Two-photon Rabi model: third level of a sector

A doublet (σz = ±1, σ₊ = σ₋† = |↑⟩⟨↓|) couples to an untruncated oscillator a. In units of a's quantum,
H = a†a + 0.5σz + 0.3(a² + a†²)(σ₊ + σ₋).
Enclose the third-lowest eigenvalue E among the states that H connects to |0,↑⟩ (no quanta).

Bounds are rounded outwards (lower ones down, upper ones up). Gaps come from the printed numbers.

a²σ₋ annihilates |0,↑⟩, and a†²σ₋ and a†²σ₊ alternately generate |0,↑⟩, |2,↓⟩, |4,↑⟩, |6,↓⟩, |8,↑⟩, …. In this chain d(n) = ⟨n|H|n⟩ and β(n) = ⟨n−1|H|n⟩², counting sites from 0.
|4j,↑⟩: d(2j) = 4j + 0.5, β(2j) = 0.09(4j)(4j−1).
|4j+2,↓⟩: d(2j+1) = (4j+2) − 0.5 = 4j + 1.5, β(2j+1) = 0.09(4j+2)(4j+1).
Thus d = 0.5, 1.5, 4.5, 5.5, 8.5, 9.5, 12.5, 13.5, … and β = 0, 0.18, 1.08, 2.7, 5.04, 8.1, 11.88, 16.38, ….

For any weight q > 0, a link can lower the energy by at most qψ(n)² + (β/q)ψ(n−1)², by a completed square. So H ≥ diag R, with R(n) = d(n) − q(n) − β(n+1)/q(n+1) and q(0) = 0. For the tail, q(2j) = 0.4(4j) and q(2j+1) = 0.4(4j+2) give
R(2j) = 4j + 0.5 − 0.4(4j) − 0.225(4j+1) = 1.5j + 0.275,
R(2j+1) = 4j + 1.5 − 0.4(4j+2) − 0.225(4j+3) = 1.5j + 0.025.
Beyond site 10, R(n) ≥ R(11) = 7.525 ≥ x = 2.998, so there the pivots of H − x, eliminated inwards by p(n) = d(n) − x − β(n+1)/p(n+1), are at least q(n). From q(11) = 8.8, rounding down:
p(10): 17.502 − 41.58/8.8 → 12.777
p(9): 14.502 − 34.2/12.777 → 11.825
p(8): 13.502 − 27.54/11.825 → 11.173
p(7): 10.502 − 21.6/11.173 → 8.568
p(6): 9.502 − 16.38/8.568 → 7.59
p(5): 6.502 − 11.88/7.59 → 4.936
p(4): 5.502 − 8.1/4.936 → 3.86
p(3): 2.502 − 5.04/3.86 → 1.196
p(2): 1.502 − 2.7/1.196 → −0.756
p(1): −1.498 + 1.08/0.756 → −0.07
p(0): −2.498 + 0.18/0.07 → 0.073
With two negative pivots, Sylvester's law of inertia allows at most two levels below x, so E ≥ 2.998.

Cutting the chain after site 10 can only raise each level (Ritz). At x = 3, rounding up:
p(10): 17.5 → 17.5
p(9): 14.5 − 34.2/17.5 → 12.546
p(8): 13.5 − 27.54/12.546 → 11.305
p(7): 10.5 − 21.6/11.305 → 8.59
p(6): 9.5 − 16.38/8.59 → 7.594
p(5): 6.5 − 11.88/7.594 → 4.936
p(4): 5.5 − 8.1/4.936 → 3.859
p(3): 2.5 − 5.04/3.859 → 1.194
p(2): 1.5 − 2.7/1.194 → −0.761
p(1): −1.5 + 1.08/0.761 → −0.08
p(0): −2.5 + 0.18/0.08 → −0.25
Three are negative, so E < 3.

Likewise, with more digits and enough sites to converge, for levels 1 to 4:
level | uncoupled | lower | upper
1 | 0.5 | 0.2999 | 0.3001
2 | 1.5 | 1.2833 | 1.2834
3 | 4.5 | 2.9987 | 2.9988
4 | 5.5 | 4.8596 | 4.8597
Levels 1 and 2 stay at least 0.983 apart.

Levels 2 to 4 have the mean spacing D ≈ 1.79. Each row is a separate certificate, whose pivots keep more digits than the worked ones.
last site kept | lower (pivots) | upper (chain cut there) | gap/D | time
2 | 1.52 (tail) | 4.83 | 1.8 | 4 ms
4 | 2.93 | 3.19 | 0.15 | 4 ms
6 | 2.986 | 3.014 | 0.016 | 4 ms
8 | 2.9980 | 2.9995 | 8.4e-4 | 3 ms
11 | 2.9987722 | 2.9987820 | 5.5e-6 | 5 ms
14 | 2.998777840 | 2.998777879 | 2.2e-8 | 4 ms
(tail): set by the least R further out.

The uncertified eigenvector's largest weights are 44% on |6,↓⟩, 23% on |4,↑⟩ and 15% on |8,↑⟩, with ⟨a†a⟩ ≈ 5.60 and ⟨σz⟩ ≈ −0.217.